Delsarte–Yudin bounds for 46 particles on the sphere S² with the flat-topped repulsion exp(−r⁴)

N = 46 classical particles lie on the unit sphere in ℝ³, and r is the chord between two. The energy E sums exp(−r⁴) over all 1035 pairs, and E₀ is its minimum. Particles may coincide.

Bounds are rounded outwards (lower ones down, upper ones up). Gaps and the slack on the trial come from the printed bounds.

Write exp(−r⁴) as f(t), with t = x·y = 1 − r²/2. The zonal polynomials of S² are P₁ = t, P₂ = (3t² − 1)/2, P₃ = (5t³ − 3t)/2, P₄ = (35t⁴ − 30t² + 3)/8, P₅ = (63t⁵ − 70t³ + 15t)/8, … By the addition theorem, each structure factor S_k = 1 + (1/23) Σ_pairs P_k(t) is a sum of squares. For h = Σ c_k P_k,
E = 1058 c₀ − 23 h(1) + Σ_pairs (f − h) + 23 Σ_(k≥1) c_k S_k,
so E₀ ≥ 1058 c₀ − 23 h(1) if h ≤ f and c₁, c₂, … ≥ 0. Numerically f = 0.222 + 0.477 P₁ + 0.378 P₂ + 0.106 P₃ − 0.0748 P₄ − 0.0915 P₅ − 0.0347 P₆ + … The negative P₄ term rules out h = f.

Linear programs find h, and interval arithmetic proves h ≤ f. The dual optimum (uncertified) gives a particle w partners at each contact point t, and its first negative S_k shows the least degree worth trying next.
degree | t (w) with w ≥ 0.01 | f(t) | lower bound | next S_k ≤ −0.002 (k ≤ 30) | seconds
1 | −0.022 (45) | 0.015 | 15 | S₂ = −21 | 0.04
2 | −1 (11.2), 0.303 (33.8) | 1×10⁻⁷, 0.143 | 111.2 | S₃ = −23 | 0.05
3 | −0.793 (13.1), 0.15 (26.4), 1 (5.5) | 3×10⁻⁶, 0.056, 1 | 159.53 | S₆ = −3.1 | 0.03
6 | −1 (1.2), −0.752 (12.5), 0.162 (25.9), 1 (5.4) | 1×10⁻⁷, 5×10⁻⁶, 0.06, 1 | 159.98 | S₇ = −1.4 | 0.04
8 | −0.888 (5.4), −0.689 (8.3), 0.16 (25.8), 1 (5.4) | 6×10⁻⁷, 1×10⁻⁵, 0.059, 1 | 160.21 | S₂₀ = −1.1 | 0.04
20 | −0.897 (4.4), −0.812 (1.8), −0.683 (7.6), 0.16 (25.8), 1 (5.4) | 6×10⁻⁷, 2×10⁻⁶, 1×10⁻⁵, 0.059, 1 | 160.21 | – | 0.07

The best of 300 descents puts the particles on 7 sites, to within r = 0.02: 2 sites holding 8 and 5 sites holding 6. Pairs of sites lie at t = −1 (×1), −0.809 (×5), 0 (×10), 0.309 (×5). Its S_k start 0, 0.022, 0, 16, 9.6, 0.95. Its verified energy gives 160.21 ≤ E₀ ≤ 166.46. Random positions average 229.31, so the correlation energy (the amount that the upper bound saves) is 62.85. Relative to the correlation energy, the gap is 241% at degree 1, 88% at 2, 11% at 3, 10% at 6, 9.9% at 8 and 9.9% at 20.

A short certificate is exactly
h = 0.1719 + 0.389 P₁ + 0.322 P₂ + 0.117 P₃,
with h ≤ f proved on 11 subintervals. It has h(1) = 0.9999 against f(1) = 1, so E₀ ≥ 158.87. Its slack on the trial is 7.59. From unrounded values, S₂ supplies 2.1% of that. The table shares out the rest, assigning the trial's pairs to the nearest local minimum of f − h.
t | P₁, P₂, P₃ | f | h | pairs | share of slack
−0.795 | −0.795, 0.448, −0.064 | 3×10⁻⁶ | −0.0005 | 244 | 11.6%
0.15 | 0.15, −0.466, −0.217 | 0.0556 | 0.0548 | 660 | 86.1%
1 | 1, 1, 1 | 1.0000 | 0.9999 | 131 | 0.2%

The same h gives E₀ ≥ 0.08595N² − 0.49995N for every N.
N | lower | trial's sites × occupancy | upper
44 | 144.40 | 4×6 + 4×5 | 151.41
45 | 151.55 | 3×8 + 3×7 | 159.31
46 | 158.87 | 2×8 + 5×6 | 166.46
47 | 166.36 | 1×7 + 5×6 + 2×5 | 174.77
48 | 174.03 | 8×6 | 182.17

Must particles come close? If all pairs have r ≥ r₀, h ≤ f is only needed there, and degree 30 gives E ≥ 160.62 for r₀ = 0.05, E ≥ 162.50 for r₀ = 0.1 and E ≥ 174.70 for r₀ = 0.2. The last exceeds the upper bound, so every ground state has a pair with r < 0.2.